Raising a lower bound with T1 and T2 operators, a few at a time: 5 electrons in 6 orbitals of BeAl at 2.45 Å

BeAl, with its nuclei 2.45 Å apart along z. We keep 5 electrons in 6 localized ROHF/cc-pVDZ orbitals of the doublet, and freeze the other 12. Filled in the mean field: 1 = s(Al), 2 = σ(Be–Al). Half filled: 3 = πx(Be–Al). Empty: 4 = py(Be), 5 = πx*(Be–Al), 6 = pz(Be).

Let a_p and b_p remove an up and a down electron from orbital p, and E_pq = a_p†a_q + b_p†b_q. Then H = Σ h_pq E_pq + ½ Σ (pq|rs) (E_pq E_rs − δ_qr E_ps) is defined by these rounded integrals, with h_pq = h_qp and (pq|rs) = (qp|rs) = (rs|pq). Any others are set to zero. That can drop small repulsion integrals, apart from their mean field, which we add to h. With that and the rounding, this H is only a model of the active space. Energies are in millihartree.
h11 = −1382, h22 = −1347, h33 = −1158, h44 = −1093, h55 = −1065, h66 = −1074, h12 = −135, h16 = 12, h26 = −135, h35 = 1
(11|11) = 344, (11|22) = 216, (11|33) = 261, (11|44) = 183, (11|55) = 226, (11|66) = 196, (22|22) = 345, (22|33) = 245, (22|44) = 337, (22|55) = 296, (22|66) = 341, (33|33) = 258, (33|44) = 220, (33|55) = 243, (33|66) = 225, (44|44) = 374, (44|55) = 288, (44|66) = 339, (55|55) = 292, (55|66) = 295, (66|66) = 386
(12|12) = 15, (13|13) = 40, (14|14) = 2, (15|15) = 24, (16|16) = 20, (23|23) = 28, (24|24) = 66, (25|25) = 43, (26|26) = 65, (34|34) = 6, (35|35) = 59, (36|36) = 7, (45|45) = 14, (46|46) = 20, (56|56) = 16
(11|12) = 14, (11|16) = −40, (11|26) = 36, (11|35) = −55, (22|12) = 22, (22|16) = 29, (22|26) = 32, (22|35) = 55, (33|12) = 20, (33|16) = −11, (33|26) = 34, (33|35) = −13, (44|12) = 9, (44|16) = 34, (44|26) = 10, (44|35) = 66, (55|12) = 8, (55|16) = 12, (55|26) = 13, (55|35) = 38, (66|12) = 9, (66|16) = 40, (66|26) = −4, (66|35) = 62
(12|26) = 21, (12|35) = −2, (13|15) = −29, (13|23) = 13, (13|25) = 6, (13|36) = −4, (13|56) = 12, (14|24) = −4, (14|46) = 5, (15|23) = −9, (15|25) = −9, (15|36) = 7, (15|56) = −4, (16|26) = −7, (16|35) = 29, (23|25) = 29, (23|36) = 5, (23|56) = 3, (25|36) = 3, (25|56) = −3, (26|35) = −7, (34|45) = 8, (36|56) = 6

E₀ is the lowest energy of this finite-basis H for 5 electrons with total spin 1/2. ⟨H⟩ is linear in the moments γ_pq = ⟨E_pq⟩ and Γ(pq|rs) = ⟨E_pq E_rs⟩ − δ_qr γ_ps, the spin-free one- and two-electron reduced density matrices (RDMs). As H is real, we can take the state to be real, with γ_pq = γ_qp and Γ(pq|rs) = Γ(rs|pq) = Γ(qp|sr). Minimizing ⟨H⟩ over all values of the moments that meet a chosen set of necessary conditions is a semidefinite program, and gives a lower bound (the variational 2-RDM method, or bootstrap).

Our operators are the excitations E_pq, the triplet excitations M_pq = √6 b_p†a_q, the singlet pairs S_pq = b_q a_p + b_p a_q, the triplet pairs T_pq = √6 a_q a_p, the hole pairs S† and T†, and c_p = √2 a_p and c†. The square roots only clear fractions. Averaging a state over all directions of its spin leaves γ and Γ unchanged, so we always do so, for trial states too. Then γ and Γ determine the averages of our operators' products, through ⟨a_p†a_q⟩ = γ_pq/2, ⟨a_p†b_r†b_s a_q⟩ = [2Γ(pq|rs) + Γ(ps|rq)]/6 and ⟨a_p†a_r†a_s a_q⟩ = [Γ(pq|rs) − Γ(ps|rq)]/6, and the same with a and b exchanged.

The N-representability conditions that we impose are:
- Sum rules, two for the number of electrons and one for the total spin: Σ γ_pp = 5, Σ_r Γ(pq|rr) = 4γ_pq and Σ Γ(pq|qp) = −4.
- The square O†O has ⟨O†O⟩ ≥ 0 for every real combination O of the operators in a chosen basis, so that their moment matrix ⟨A†B⟩ is positive semidefinite. It has a block for each type of operator, and the constant 1 counts as type E. Complete blocks give the P (S, T), Q (S†, T†) and G (E, M) conditions.

For a cubic operator O, the three-body terms cancel in the anticommutator {O†, O} = O†O + OO†, which we take as its square. So ⟨{O†, O}⟩ ≥ 0 is one more condition on the same moments (Erdahl). Cubic operators in the basis get blocks of their own, with entries ⟨{A†, B}⟩. The blocks Ec and Ma hold the products E_pq c_r (spin 1/2) and M_pq a_r (spin 3/2), and if complete they give the T2 condition. Sc and Ta hold S_pq c_r (spin 1/2) and T_pq a_r (spin 3/2), and give T1. Not all are independent, as S_pq c_r + S_qr c_p + S_rp c_q = 0. As in the T2′ condition, block Ec can also take linear operators L′ and L″, through ⟨(O + L′)†(O + L′) + (O + L″)(O + L″)†⟩ ≥ 0. We still write this as ⟨{O†, O}⟩, counting L′ and L″ among O's terms and marking them, as in c1′ and c1″.

This H is small enough to diagonalize, so we do that first. To make a trial state, we take the main kets of the exact lowest state, and optimize and round their amplitudes. This trial state, which we don't normalize, gives an upper bound. In its kets, pq creates the singlet pair a_p†b_q† + a_q†b_p†, pp creates a_p†b_p†, and a lone p creates a_p†.
ψ = 200|11 22 3⟩ − 31|11 44 3⟩ − 26|11 66 3⟩ − 18|11 55 3⟩ + 15|11 33 5⟩ − 12|16 22 5⟩ − 11|22 33 5⟩ + 8|11 36 2⟩ − 8|22 55 3⟩ − 6|12 44 3⟩ − 6|12 55 3⟩ − 6|12 66 3⟩ − 6|22 36 1⟩ − 5|15 33 2⟩ − 5|22 66 3⟩ + 4|11 26 5⟩ − 4|15 22 6⟩ − 3|11 22 5⟩ + 2|11 44 5⟩ + 2|12 66 5⟩ + 2|16 33 5⟩ + 2|22 66 5⟩ + |11 66 5⟩ + |12 44 5⟩ + |16 44 5⟩ + |33 44 5⟩ + |44 55 3⟩ + |55 66 3⟩
Its energy is U ≈ −4181.879, and its correlation energy, counted from its first ket, is 33. The orbitals hold 1.98, 1.89, 1.00, 0.05, 0.04 and 0.05 electrons, each rounded separately. By the gap we mean U minus the lower bound, and by a gain or loss a rise or fall of the lower bound. We also use E₀ to judge our progress and decide when to stop.

We start with every linear and quadratic operator in the basis. The bound is then −4191.12.

At each step we look for single operators or small groups that would rule out the current minimizer, and shortlist them, mainly by cheap estimates that use ψ. We try each candidate by solving again, and keep the one that raises the bound most per operator. Those that we show or work through are picked afterwards: the winner, and a sample that favours large gains and violations. Choices are made before rounding, and ties or very near ties are broken arbitrarily. Gains, losses and computed bounds follow from the rounded gaps, so a very small gain or loss shows as zero. Moments, matrix entries, weights and other diagnostics are each rounded from unrounded values, so they can disagree in the last digits, or show as zero when small. Numbers are computed in floating point unless they are called proved. Proved bounds are rounded outwards, and the windows between them come from the printed numbers, as do percentages. By the minimizer we mean the optimal moments, taken near their analytic centre if they aren't unique.

The dual solution is a certificate: it writes ⟨H⟩ as the bound plus nonnegative terms, such as weighted squares. A term's slack is its value in ψ, so the slacks add up to the gap and show where the bound, or ψ, falls short. In a tight certificate, an operator's square can therefore have a large weight only if the operator nearly annihilates ψ. A certificate's split into squares isn't unique, so squares that we quote in different places can come from different splits. If a square averages to −v at the minimizer, forcing it up to zero should raise the bound by about kv²/2, where k is its stiffness. A new operator often gains more than that, since it allows other squares too. One extra solve gives the stiffness of every square: 1/k = gᵀ(∇²Φ)⁻¹g, where g is the gradient of that average with respect to the independent moments, and Φ = −μ Σ log det is the interior-point solver's barrier, summed over the blocks and scalar inequalities, at the central path's point with μ = gap/200.

Step 1. The gap is 9.24. We try 13 candidates, and show 9.
Slack in each block or other part of the certificate, leaving out any that rounds to zero: E 4.3, M 1.7, S 1.1, S† 1.4, T 0.3, T† 0.4.
Terms with most slack, taking at most one from each block: the square of E66 + 0.96 E16 + 0.93 E44 − 1.91 + … with weight 42 has 1.7; the square of S22† + 0.34 S12† + 0.19 S35† + 0.15 S16† + … with weight 29 has 0.6.
The off-diagonal moments that lower the minimizer's energy most, relative to ψ, are Γ(11|35) = 0.05 (−0.02 in ψ; coefficient −110 in ⟨H⟩, counting every term with this moment), Γ(16|35) = −0.19 (−0.09 in ψ; coefficient 58 in ⟨H⟩) and Γ(35|66) = −0.030 (−0.006 in ψ; coefficient 124 in ⟨H⟩).
add | lowest eigenvector of the enlarged matrix | eigenvalue −v | eigenvector's square in ψ | k | kv²/2 | gain
E13c2, E22c3, E23c2 | 0.9 E23c2 + 0.4 E22c3 − 0.2 E13c2 | −0.063 | 0.012 | 230 | 0.46 | 0.40
E22c3, E23c2 | 0.9 E23c2 + 0.4 E22c3 | −0.056 | 0.012 | 240 | 0.38 | 0.34
E22c3, E23c2, E63c2 | 0.9 E23c2 + 0.4 E22c3 + 0.06 E63c2 | −0.063 | 0.012 | 270 | 0.54 | 0.41
M53a6, M55a6, M63a5 | 0.8 M63a5 + 0.5 M53a6 − 0.4 M55a6 | −0.049 | 0.031 | 280 | 0.34 | 0.47
S23c4 | S23c4 | −0.039 | 0.056 | 100 | 0.08 | 0.09
S23c5 | S23c5 | −0.015 | 0.095 | 110 | 0.01 | 0.02
S23c6 | S23c6 | −0.0087 | 0.072 | 110 | <0.01 | 0.01
S33c1, S35c1, S55c1 | 0.7 S35c1 − 0.6 S33c1 − 0.4 S55c1 | −0.068 | 0.013 | 740 | 1.7 | 1.47
T12a6 | T12a6 | −0.010 | 0.010 | 500 | 0.03 | 0.06
We keep S33c1, S35c1 and S55c1. Since S55c1 takes an electron from the nearly empty πx*(Be–Al), and its adjoint puts an electron into the nearly full s(Al), both nearly annihilate ψ, and its square averages to only 0.091 there. The new certificate has S55c1 in the square of S35c1 − 0.67 S33c1 − 0.45 S55c1, with weight 17, and its cross terms with S55c1 supply 42 of the coefficient 59 of Γ(35|35) in ⟨H⟩.

Step 2. The gap is 7.77. We try 29 candidates, and show 7.
Gains from some candidates: E22c3 and E23c2 → 0.16; M53a5 → 0.01; S15c3 → 0.02; S22c6, S35c6 and S44c6 → 0.56; S23c4 → 0.04; S35c6 → 0.36; T12a6 → 0.06.
A larger group can help where its members can't. So when progress is slow, we may also add many of a block's operators at once, and repeatedly drop those that the certificate needs least. Of the groups along the way that are small enough for one step (never over 14) and keep over 15% of the gain that the pruning starts with, we take the one that gains most per operator. Blocks that are hardly violated or lack fewer than four operators are left out. A dash means that the operators added gain too little to be worth pruning, or that pruning left no such group. In blocks Ec, Ma and Sc the pruning starts from only 64 of the missing operators.
block | lowest eigenvalue if complete | missing operators | gain from all | group left by pruning | its gain | per operator
Ec | −0.10 | 228 | 7.08 | E21c2, E21c6, E22c3, E23c2, E33c6, E35c6, E53c1, E61c6, E62c2, c1′, c6′, c6″ | 0.66 | 0.055
Ma | −0.064 | 90 | 3.09 | M11a5, M15a6, M21a5, M22a5, M25a6, M31a2, M31a6, M33a5, M51a2, M51a6, M53a5, M61a5, M62a5 | 1.46 | 0.11
Sc | −0.10 | 87 | 3.17 | S11c6, S22c6, S23c4, S35c6, S44c6, S55c6 | 1.23 | 0.21
Ta | −0.024 | 20 | 0.27 | – | – | –
We keep S35c6, which takes three electrons from πx(Be–Al), πx*(Be–Al) and pz(Be).

Step 3. The gap is 7.41. We try 49 candidates, and show 6.
Gains from some candidates: E22c3 and E23c2 → 0.15; S11c6, S22c6 and S44c6 → 0.34; S22c6 → 0.06; S23c4 and S36c4 → 0.11; S26c1 → 0.00; S55c6 → 0.13.
We again add many operators at once and prune them. In blocks Ec, Ma and Sc the pruning starts from only 64 of the missing operators.
block | lowest eigenvalue if complete | missing operators | gain from all | group left by pruning | its gain | per operator
Ec | −0.091 | 228 | 6.75 | E11c1, E11c2, E23c5, E24c4, E25c3, E25c5, E26c6, E32c3, E53c1, E55c2, E62c2, c1′, c2′, c6′ | 1.06 | 0.076
Ma | −0.059 | 90 | 3.03 | M11a5, M15a6, M21a5, M22a5, M25a6, M31a2, M31a6, M33a5, M51a2, M51a6, M53a5, M61a5, M62a5 | 1.46 | 0.11
Sc | −0.094 | 86 | 2.81 | S11c6, S22c6, S23c4, S44c6, S55c6 | 0.87 | 0.17
Ta | −0.023 | 20 | 0.27 | – | – | –
We keep S11c6, S22c6, S23c4, S44c6 and S55c6.

Step 4. The gap is 6.54. We try 48 candidates, and show 6.
Terms with most slack: the square of E25 + 0.52 E23 − 0.36 E15 + 0.17 E13 + … with weight 61 has 0.9; the square of S22c6 − 0.42 S11c6 + 0.37 S33c1 + 0.27 S35c6 + … with weight 12 has 0.5; the square of T25 − 0.67 T15 − 0.43 T36 − 0.07 T56 + … with weight 13 has 0.5.
Off the diagonal, the energy is lowered most by Γ(11|35) = 0.03 (−0.02 in ψ; coefficient −110 in ⟨H⟩), Γ(16|35) = −0.16 (−0.09 in ψ; coefficient 58 in ⟨H⟩), γ12 = 0.040 (0.029 in ψ; coefficient −270 in ⟨H⟩) and Γ(35|66) = −0.028 (−0.006 in ψ; coefficient 124 in ⟨H⟩).
Gains from some candidates: M53a6, M61a2 and M63a5 → 0.09; M53a6 and M63a5 → 0.07; S12c6 → 0.11; S33c2 → 0.09; S34c2 and S36c4 → 0.19; T12a6, T13a5 and T35a6 → 0.06.
We again add many operators at once and prune them. In blocks Ec, Ma and Sc the pruning starts from only 64 of the missing operators.
block | lowest eigenvalue if complete | missing operators | gain from all | group left by pruning | its gain | per operator
Ec | −0.069 | 228 | 5.92 | E22c3, E23c2 | 0.20 | 0.10
Ma | −0.055 | 90 | 2.31 | M11a5, M15a6, M21a3, M22a5, M25a6, M31a6, M33a5, M51a6, M52a6, M53a5, M61a5, M62a5, M63a6 | 1.18 | 0.091
Sc | −0.063 | 81 | 1.94 | S11c5, S13c6, S15c2, S22c5, S34c2, S44c5, S66c5 | 0.59 | 0.084
Ta | −0.018 | 20 | 0.12 | – | – | –
We keep S12c6, which takes three electrons from s(Al), σ(Be–Al) and pz(Be).

Step 5. The gap is 6.43. We try 48 candidates, and show 8.
The minimizer has Γ(11|22) = 3.69 (3.74 in ψ) and Γ(13|23) = −0.014 (0.000 in ψ; coefficient 26 in ⟨H⟩). For A = S12c6, B = S33c6, C = S13c5 and D = S66c1,
⟨{A†, A}⟩ = 4 − 2γ11 − 2γ22 − 2γ66 + 2Γ(11|22) + Γ(11|66) + 2Γ(12|21) + Γ(22|66) = 0.0494
⟨{A†, B}⟩ = 4Γ(13|23) = −0.0561, ⟨{B†, B}⟩ = 8 − 8γ33 − 4γ66 + 4Γ(33|33) + 4Γ(33|66) = 0.088
⟨{A†, C}⟩ = Γ(23|65) = −0.0060, ⟨{B†, C}⟩ = 2Γ(13|56) = −0.0252, ⟨{C†, C}⟩ = 4 − 2γ11 − 2γ33 − 2γ55 + 2Γ(11|33) + Γ(11|55) + 2Γ(13|31) + Γ(33|55) = 0.042
⟨{A†, D}⟩ = 2γ26 − 2Γ(11|26) − 2Γ(12|61) − 2Γ(26|66) = −0.016, ⟨{B†, D}⟩ = −4Γ(13|63) = −0.017, ⟨{C†, D}⟩ = −2Γ(36|56) = −0.025, ⟨{D†, D}⟩ = 8 − 4γ11 − 8γ66 + 4Γ(11|66) + 4Γ(66|66) = 0.17
So O = A + 0.8B + 0.7C + 0.3D has ⟨{O†, O}⟩ = −0.013, against 0.060 in ψ.
Adding S13c5, S33c6 and S66c1 would give the enlarged matrix the lowest eigenvalue −0.040, whose eigenvector's square has stiffness 110, which suggests a gain of 0.09. They gain 0.33, and separately they gain 0.12, 0.10 and 0.05.
Other candidates:
add | eigenvector | −v | in ψ | k | kv²/2 | gain
M51a6, M53a5, M61a5 | 0.8 M53a5 − 0.5 M61a5 − 0.4 M51a6 | −0.021 | 0.035 | 310 | 0.07 | 0.09
M53a6, M63a5 | 0.7 M53a6 + 0.7 M63a5 | −0.010 | 0.025 | 280 | 0.01 | 0.02
S13c5 | 0.6 S13c5 + 0.5 S12c6 − 0.5 S11c6 + 0.3 S33c1 + … | −0.011 | 0.023 | 800 | 0.05 | 0.12
S15c3 | 0.6 S15c3 − 0.5 S12c6 + 0.5 S11c6 − 0.3 S22c6 + … | −0.011 | 0.024 | 1100 | 0.07 | 0.12
S33c6 | 0.8 S12c6 + 0.5 S33c6 − 0.3 S11c6 − 0.2 S33c1 + … | −0.026 | 0.014 | 78 | 0.03 | 0.10
S36c4 | S23c4 + 0.1 S36c4 | −0.018 | 0.055 | 370 | 0.06 | 0.07
T12a6, T13a5, T35a6 | 0.8 T12a6 + 0.6 T13a5 + 0.07 T35a6 | −0.012 | 0.021 | 430 | 0.03 | 0.03
We keep S13c5, which takes three electrons from s(Al), πx(Be–Al) and πx*(Be–Al). Since S13c5 takes an electron from the nearly empty πx*(Be–Al), and its adjoint puts an electron into the nearly full s(Al), both nearly annihilate ψ, and its square averages to only 0.040 there. The new certificate has S13c5 in the square of S22c6 − 0.65 S11c6 + 0.64 S13c5 + 0.32 S35c6 + …, with weight 8.8, and its cross terms with S13c5 supply −3.6 of the coefficient −8 of Γ(13|36) in ⟨H⟩.

Step 6. The gap is 6.31. We try 48 candidates, and show 9.
Slack by part: E 2.1, M 1.2, S 0.7, S† 0.6, T 0.6, T† 0.2, Sc 0.9.
The minimizer has Γ(11|22) = 3.69 (3.74 in ψ) and Γ(13|23) = −0.014 (0.000 in ψ; coefficient 26 in ⟨H⟩). For A = S12c6, B = S33c6, C = S11c6 and D = S22c6,
⟨{A†, A}⟩ = 4 − 2γ11 − 2γ22 − 2γ66 + 2Γ(11|22) + Γ(11|66) + 2Γ(12|21) + Γ(22|66) = 0.050
⟨{A†, B}⟩ = 4Γ(13|23) = −0.056, ⟨{B†, B}⟩ = 8 − 8γ33 − 4γ66 + 4Γ(33|33) + 4Γ(33|66) = 0.090
⟨{A†, C}⟩ = −4γ12 + 4Γ(11|12) + 2Γ(12|66) = 0.054, ⟨{B†, C}⟩ = 4Γ(13|13) = 0.001, ⟨{C†, C}⟩ = 8 − 8γ11 − 4γ66 + 4Γ(11|11) + 4Γ(11|66) = 0.152
⟨{A†, D}⟩ = −4γ12 + 4Γ(12|22) + 2Γ(12|66) = −0.052, ⟨{B†, D}⟩ = 4Γ(23|23) = −0.005, ⟨{C†, D}⟩ = 4Γ(12|12) = 0.025, ⟨{D†, D}⟩ = 8 − 8γ22 − 4γ66 + 4Γ(22|22) + 4Γ(22|66) = 0.36
So O = A + 0.6B − 0.4C + 0.2D has ⟨{O†, O}⟩ = −0.016, against 0.028 in ψ.
Adding S33c6 would give eigenvalue −0.028 and stiffness 90, so we expect 0.04. It gains 0.16.
Other candidates:
add | eigenvector | −v | in ψ | k | kv²/2 | gain
E22c3, E23c2 | 0.9 E23c2 + 0.4 E22c3 | −0.026 | 0.012 | 630 | 0.21 | 0.17
M25a6, M62a5 | M62a5 + 0.1 M25a6 | −0.010 | 0.040 | 350 | 0.02 | 0.03
M51a6, M53a5, M61a5 | 0.7 M53a5 − 0.6 M61a5 − 0.4 M51a6 | −0.023 | 0.033 | 370 | 0.10 | 0.12
S22c1 | 0.7 S12c6 + 0.4 S13c5 − 0.4 S11c6 − 0.05 S22c1 + … | −0.0037 | 0.022 | 410 | <0.01 | 0.01
S26c1, S33c6, S66c1 | 0.6 S12c6 + 0.5 S33c6 − 0.3 S26c1 + 0.3 S66c1 + … | −0.046 | 0.010 | 76 | 0.08 | 0.21
S33c2 | 0.6 S33c1 + 0.5 S22c6 − 0.4 S35c1 − 0.2 S33c2 + … | −0.0040 | 0.014 | 1000 | 0.01 | 0.04
S34c2 | 0.8 S23c4 − 0.6 S34c2 | −0.013 | 0.083 | 200 | 0.02 | 0.03
S66c1 | 0.5 S12c6 − 0.4 S22c6 + 0.4 S66c1 − 0.4 S55c1 + … | −0.015 | 0.024 | 390 | 0.04 | 0.06
We keep S33c6, which takes three electrons from πx(Be–Al) and pz(Be). The new certificate has S33c6 in the square of S35c1 + 0.53 S12c6 + 0.42 S13c5 + 0.23 S33c6 + …, with weight 13, and its cross terms with S33c6 supply 13 of the coefficient 26 of Γ(13|23) in ⟨H⟩.

Step 7. The gap is 6.15. We try 48 candidates, and show 7.
The minimizer has Γ(11|55) = 0.040 (0.053 in ψ) and Γ(11|22) = 3.69 (3.74 in ψ). For A = S15c2, B = S11c5 and C = S13c6,
⟨{A†, A}⟩ = 4 − 2γ11 − 2γ22 − 2γ55 + Γ(11|22) + 2Γ(11|55) + 2Γ(15|51) + Γ(22|55) = 0.013
⟨{A†, B}⟩ = 2γ12 − 2Γ(11|12) + 2Γ(15|52) = −0.034, ⟨{B†, B}⟩ = 8 − 8γ11 − 4γ55 + 4Γ(11|11) + 4Γ(11|55) = 0.061
⟨{A†, C}⟩ = Γ(26|53) = −0.008, ⟨{B†, C}⟩ = 2Γ(13|56) = −0.025, ⟨{C†, C}⟩ = 4 − 2γ11 − 2γ33 − 2γ66 + 2Γ(11|33) + Γ(11|66) + 2Γ(13|31) + Γ(33|66) = 0.06
So O = A + 0.6B + 0.3C has ⟨{O†, O}⟩ = −0.014, against 0.022 in ψ.
Adding S11c5, S13c6 and S15c2 would give eigenvalue −0.010 and stiffness 950, so we expect 0.05. They gain 0.06, though none of them helps alone.
Other candidates:
add | eigenvector | −v | in ψ | k | kv²/2 | gain
S33c2 | 0.6 S33c1 − 0.4 S35c1 + 0.4 S22c6 − 0.3 S33c2 + … | −0.0072 | 0.011 | 640 | 0.02 | 0.07
E22c3, E23c2 | 0.9 E23c2 + 0.4 E22c3 | −0.026 | 0.012 | 660 | 0.22 | 0.14
M25a6, M62a5 | M62a5 + 0.1 M25a6 | −0.0091 | 0.040 | 370 | 0.02 | 0.02
S25c4 | S23c4 + 0.1 S25c4 | −0.0014 | 0.055 | 650 | <0.01 | 0.00
S34c2, S36c4 | 0.8 S23c4 − 0.5 S34c2 + 0.09 S36c4 | −0.029 | 0.077 | 160 | 0.07 | 0.07
S36c4 | S23c4 + 0.09 S36c4 | −0.014 | 0.053 | 400 | 0.04 | 0.04
We keep S33c2, which takes three electrons from σ(Be–Al) and πx(Be–Al). The new certificate has S33c2 in the square of S35c1 − 0.73 S33c1 − 0.39 S55c1 + 0.16 S12c6 + 0.14 S33c2 + …, with weight 19, and its cross terms with S33c2 supply −1.7 of the coefficient −8 of Γ(13|63) in ⟨H⟩.

Step 8. The gap is 6.08. We try 48 candidates, and show 10.
(a) The minimizer has Γ(55|66) = 0.030 (0.007 in ψ). For A = M61a5, B = M51a6 and C = M33a5,
⟨{A†, A}⟩ = 3γ66 + Γ(11|55) − 2Γ(11|66) − Γ(15|51) − Γ(16|61) − 2Γ(55|66) − Γ(56|65) = 0.049
⟨{A†, B}⟩ = −3Γ(56|56) = −0.092, ⟨{B†, B}⟩ = 3γ55 − 2Γ(11|55) + Γ(11|66) − Γ(15|51) − Γ(16|61) − 2Γ(55|66) − Γ(56|65) = 0.122
⟨{A†, C}⟩ = −2Γ(13|36) − Γ(16|33) = −0.15, ⟨{B†, C}⟩ = 0, ⟨{C†, C}⟩ = 3γ33 − 3Γ(33|33) − Γ(33|55) − 2Γ(35|53) = 2.85
So O = A + 0.7B + 0.1C has ⟨{O†, O}⟩ = −0.022, against 0.044 in ψ.
Adding M33a5, M51a6 and M61a5 would give eigenvalue −0.019 and stiffness 510, so we expect 0.09. They gain 0.11, though none of them helps alone.
(b) The minimizer has Γ(23|32) = −0.960 (−0.941 in ψ; coefficient 28 in ⟨H⟩), γ22 = 1.871 (1.888 in ψ), Γ(22|33) = 1.868 (1.883 in ψ) and Γ(22|22) = 1.859. For O = E23c2 + 0.5 E22c3,
⟨{O†, O}⟩ = [2γ22 − Γ(22|22) + Γ(22|33) + 2Γ(23|32)] + 0.25[2γ22 + 2Γ(22|22)] − [γ22 + Γ(22|22)] = 1.831 + 1.865 − 3.730 = −0.034, against 0.015 in ψ.
Adding E22c3 and E23c2 would give eigenvalue −0.027 and stiffness 770, so we expect 0.28. They gain 0.20, though neither helps alone.
Gains from other candidates: S11c2 → 0.03; S25c3 → 0.02; S25c4 → 0.01; S34c2 → 0.04; S34c2 and S36c4 → 0.11; S34c6 → 0.02; S36c4 → 0.06; S66c1 → 0.07.
We keep E22c3 and E23c2. To see why E23c2 and E22c3 go together, note that E23c2|11 22 3⟩ = −0.5 E22c3|11 22 3⟩. So this ket of ψ is annihilated by E23c2 + 0.5 E22c3. Its square averages to 0.015 in ψ, against 1.9 for E23c2 alone. The new certificate has E22c3 in the square of E23c2 + 0.5 E22c3, with weight 7.8.

Step 9. The gap is 5.88. We try 48 candidates, and show 6.
The minimizer has γ22 = 1.871 (1.888 in ψ) and Γ(22|33) = 1.867 (1.883 in ψ). For A = E23c2, B = E22c3 and C = E51c2,
⟨{A†, A}⟩ = 2γ22 − Γ(22|22) + Γ(22|33) + 2Γ(23|32) = 1.8637
⟨{A†, B}⟩ = −γ22 − Γ(22|22) = −3.7275, ⟨{B†, B}⟩ = 2γ22 + 2Γ(22|22) = 7.455
⟨{A†, C}⟩ = 2Γ(15|23) = 0.21, ⟨{B†, C}⟩ = −Γ(15|23) = −0.10, ⟨{C†, C}⟩ = 2γ55 + Γ(11|22) + 2Γ(15|51) − Γ(22|55) = 3.72
So O = A + 0.5B − 0.04C has ⟨{O†, O}⟩ = −0.0069, against 0.015 in ψ.
Adding E51c2 would give eigenvalue −0.0052 and stiffness 2700, so we expect 0.04. It gains 0.05.
Other candidates:
add | eigenvector | −v | in ψ | k | kv²/2 | gain
M11a6, M21a6, M61a2 | 0.9 M21a6 + 0.4 M11a6 − 0.1 M61a2 | −0.016 | 0.034 | 210 | 0.03 | 0.02
S16c2 | 0.5 S35c1 − 0.5 S12c6 − 0.3 S16c2 − 0.3 S33c1 + … | −0.0065 | 0.0056 | 1600 | 0.03 | 0.06
S55c2, S66c1 | 0.6 S55c1 − 0.5 S66c1 − 0.3 S12c6 + 0.3 S22c6 + … | −0.023 | 0.019 | 470 | 0.12 | 0.17
S55c2, S66c1, S66c2 | 0.6 S55c1 − 0.5 S66c1 − 0.3 S13c5 − 0.2 S12c6 + … | −0.028 | 0.018 | 390 | 0.15 | 0.23
S66c1 | 0.5 S12c6 − 0.4 S55c1 + 0.4 S66c1 − 0.3 S22c6 + … | −0.013 | 0.015 | 520 | 0.04 | 0.06
We keep S55c2 and S66c1.

Step 10. The gap is 5.71. We try 49 candidates, and show 11.
(a) The minimizer has Γ(34|43) = −0.049 (−0.024 in ψ; coefficient 6 in ⟨H⟩), γ44 = 0.057, Γ(33|44) = 0.052 and Γ(44|44) = 0.057. For O = E43c4 + 0.4 E44c3,
⟨{O†, O}⟩ = [2γ44 + Γ(33|44) + 2Γ(34|43) − Γ(44|44)] + 0.16[2γ44 + 2Γ(44|44)] − 0.8[γ44 + Γ(44|44)] = 0.011 + 0.036 − 0.091 = −0.044, against 0.0019 in ψ.
Adding E43c4 and E44c3 would give eigenvalue −0.037 and stiffness 460, so we expect 0.31. They gain 0.26, and separately they gain 0.00 and 0.00.
(b) The minimizer has Γ(11|22) = 3.69 (3.74 in ψ) and Γ(12|21) = −1.834 (−1.860 in ψ; coefficient 15 in ⟨H⟩). For A = T12a5, B = T13a6 and C = T23a6,
⟨{A†, A}⟩ = 6 − 3γ11 − 3γ22 − 3γ55 + Γ(11|22) + Γ(11|55) − Γ(12|21) − Γ(15|51) + Γ(22|55) − Γ(25|52) = 0.002
⟨{A†, B}⟩ = Γ(23|56) − Γ(26|53) = 0.014, ⟨{B†, B}⟩ = 6 − 3γ11 − 3γ33 − 3γ66 + Γ(11|33) + Γ(11|66) − Γ(13|31) − Γ(16|61) + Γ(33|66) − Γ(36|63) = 0.06
⟨{A†, C}⟩ = −Γ(13|56) + Γ(16|53) = 0.025, ⟨{B†, C}⟩ = −3γ12 + Γ(12|33) + Γ(12|66) − Γ(13|32) − Γ(16|62) = −0.024, ⟨{C†, C}⟩ = 6 − 3γ22 − 3γ33 − 3γ66 + Γ(22|33) + Γ(22|66) − Γ(23|32) − Γ(26|62) + Γ(33|66) − Γ(36|63) = 0.13
So O = A − 0.3B − 0.2C has ⟨{O†, O}⟩ = −0.0087, against 0.010 in ψ.
Adding T12a5, T13a6 and T23a6 would give eigenvalue −0.0082 and stiffness 720, so we expect 0.02. They gain 0.03, though none of them helps alone.
(c) The minimizer has γ22 = 1.870 (1.888 in ψ) and Γ(23|32) = −0.947 (−0.941 in ψ; coefficient 28 in ⟨H⟩). For A = E23c2, B = E22c3 and C = E51c2,
⟨{A†, A}⟩ = 2γ22 − Γ(22|22) + Γ(22|33) + 2Γ(23|32) = 1.8636
⟨{A†, B}⟩ = −γ22 − Γ(22|22) = −3.7273, ⟨{B†, B}⟩ = 2γ22 + 2Γ(22|22) = 7.455
⟨{A†, C}⟩ = 2Γ(15|23) = 0.198, ⟨{B†, C}⟩ = −Γ(15|23) = −0.10, ⟨{C†, C}⟩ = 2γ55 + Γ(11|22) + 2Γ(15|51) − Γ(22|55) = 3.71
So O = A + 0.5B − 0.04C has ⟨{O†, O}⟩ = −0.0059, against 0.015 in ψ.
Adding E51c2 would give eigenvalue −0.0048 and stiffness 3100, so we expect 0.04. It gains 0.05.
Gains from other candidates: E26c3 → 0.05; c5′ → 0.02; M11a2, M21a2 and M52a5 → 0.08; M33a5, M51a6 and M61a5 → 0.05; S11c5, S15c2 and S22c5 → 0.16; S35c2 → 0.04; S44c2 → 0.02; S66c2 → 0.06.
We keep E43c4 and E44c3.

Step 11. The gap is 5.45. We try 48 candidates, and show 9.
add | eigenvector | −v | in ψ | k | kv²/2 | gain
E11c5, E52c2, c5″ | 0.7 E23c2 − 0.5 c5″ + 0.4 E43c4 + 0.3 E22c3 + … | −0.0039 | 0.012 | 2800 | 0.02 | 0.04
E26c3 | 0.9 E23c2 + 0.4 E22c3 − 0.09 E43c4 + 0.04 E26c3 + … | −0.0032 | 0.011 | 4000 | 0.02 | 0.05
E51c2 | 0.9 E23c2 + 0.4 E22c3 − 0.07 E43c4 − 0.03 E51c2 + … | −0.0043 | 0.012 | 4000 | 0.04 | 0.07
M11a2, M21a2, M52a5 | 0.8 M21a2 + 0.6 M11a2 + 0.3 M52a5 | −0.015 | 0.0060 | 490 | 0.06 | 0.04
M25a6, M33a5, M51a6, M61a5, M62a5 | 0.7 M62a5 − 0.6 M61a5 − 0.3 M51a6 + 0.1 M25a6 + … | −0.022 | 0.018 | 530 | 0.13 | 0.19
S11c5, S12c5, S13c6, S15c2, S22c5 | 0.6 S15c2 + 0.5 S11c5 − 0.5 S12c5 + 0.2 S13c6 + … | −0.035 | 0.011 | 500 | 0.31 | 0.51
S11c5, S12c5, S15c2, S22c5 | 0.6 S15c2 + 0.5 S11c5 − 0.5 S12c5 − 0.2 S22c5 | −0.031 | 0.013 | 420 | 0.20 | 0.29
S66c2 | 0.7 S55c1 − 0.5 S66c1 − 0.3 S13c5 − 0.2 S66c2 + … | −0.011 | 0.020 | 380 | 0.02 | 0.09
T12a5, T13a6, T23a6 | 0.9 T12a5 − 0.2 T13a6 − 0.2 T23a6 | −0.0086 | 0.0091 | 640 | 0.02 | 0.03
We keep S11c5, S12c5, S13c6, S15c2 and S22c5.

Step 12. The gap is 4.94. We try 48 candidates, and show 6.
add | eigenvector | −v | in ψ | k | kv²/2 | gain
E53c3 | 0.8 E23c2 + 0.4 E43c4 + 0.4 E22c3 − 0.2 E53c3 + … | −0.0014 | 0.010 | 4100 | <0.01 | 0.01
E63c2 | 0.9 E23c2 + 0.4 E22c3 + 0.06 E63c2 − 0.04 E43c4 + … | −0.0063 | 0.012 | 2600 | 0.05 | 0.09
M21a6, M31a3, M61a2 | M21a6 − 0.1 M61a2 − 0.06 M31a3 | −0.024 | 0.033 | 250 | 0.07 | 0.08
S12c3 | 0.8 S15c2 + 0.4 S11c5 + 0.3 S13c6 + 0.04 S12c3 + … | −0.0035 | 0.012 | 6000 | 0.04 | 0.07
S44c5, S55c3, S66c5 | 0.8 S22c5 − 0.5 S13c6 − 0.3 S15c2 − 0.3 S11c5 + … | −0.015 | 0.032 | 310 | 0.03 | 0.09
S66c2 | 0.7 S55c1 − 0.5 S66c1 − 0.3 S13c5 − 0.2 S66c2 + … | −0.0076 | 0.017 | 560 | 0.02 | 0.06
We keep E63c2, which takes two electrons from σ(Be–Al) and πx(Be–Al) and puts one into pz(Be).

At step 7 we also tried adding many operators at once and pruning them, but got no better small group. With 25 operators added, the bound is −4186.73 and the gap is 4.85. We stop here to keep the program small.

To judge what completing one block would gain, we can add up kv²/2 over the negative eigenvectors that it would have at the last minimizer:
block | lowest eigenvalue | Σ kv²/2 | gain
Ec | −0.059 | 7.7 | 4.25
Ma | −0.035 | 1.4 | 0.93
Sc | −0.040 | 0.37 | 0.62
Ta | 0.0015 | 0 | 0.00
Completing every cubic block would leave a gap of 0.570.

To see which of the first 11 choices still matter, we take each out of the final basis in turn:
operators | gain when added | loss if removed now
S33c1, S35c1, S55c1 | 1.47 | 2.49
S35c6 | 0.36 | 1.39
S11c6, S22c6, S23c4, S44c6, S55c6 | 0.87 | 1.61
S12c6 | 0.11 | 0.11
S13c5 | 0.12 | 0.13
S33c6 | 0.16 | 0.12
S33c2 | 0.07 | 0.25
E22c3, E23c2 | 0.20 | 0.61
S55c2, S66c1 | 0.17 | 0.20
E43c4, E44c3 | 0.26 | 0.37
S11c5, S12c5, S13c6, S15c2, S22c5 | 0.51 | 0.55

The sum-of-squares certificate for the conditions that we chose, rounded to rational numbers and verified in exact arithmetic, proves E₀ ≥ −4186.74. These are some of its main squares:
weight | operator | slack
47 | E16 + 0.65 E44 + 0.62 E66 − 1.33 + … | 0.44
22 | S35c1 + 0.44 S22c6 − 0.43 S33c1 − 0.19 S55c1 + … | 0.27
20 | S15c2 + 0.54 S11c5 + 0.39 S13c6 − 0.25 S12c5 + … | 0.21
14 | E23c2 − 0.77 E43c4 + 0.5 E22c3 − 0.39 E44c3 + … | 0.19
10 | S22c6 + 0.77 S33c1 − 0.47 S11c6 + 0.45 S55c1 + … | 0.47
3.7 | S55c1 − 0.8 S66c1 − 0.55 S12c6 − 0.53 S13c5 + … | 0.17

With the trial state, we have proved −4186.74 ≤ E₀ ≤ −4181.87, a window of 4.87, or 15% of ψ's correlation energy. Our earlier diagonalization gave E₀ ≈ −4182.08, so the lower bound is off by 4.66 and the upper by 0.21.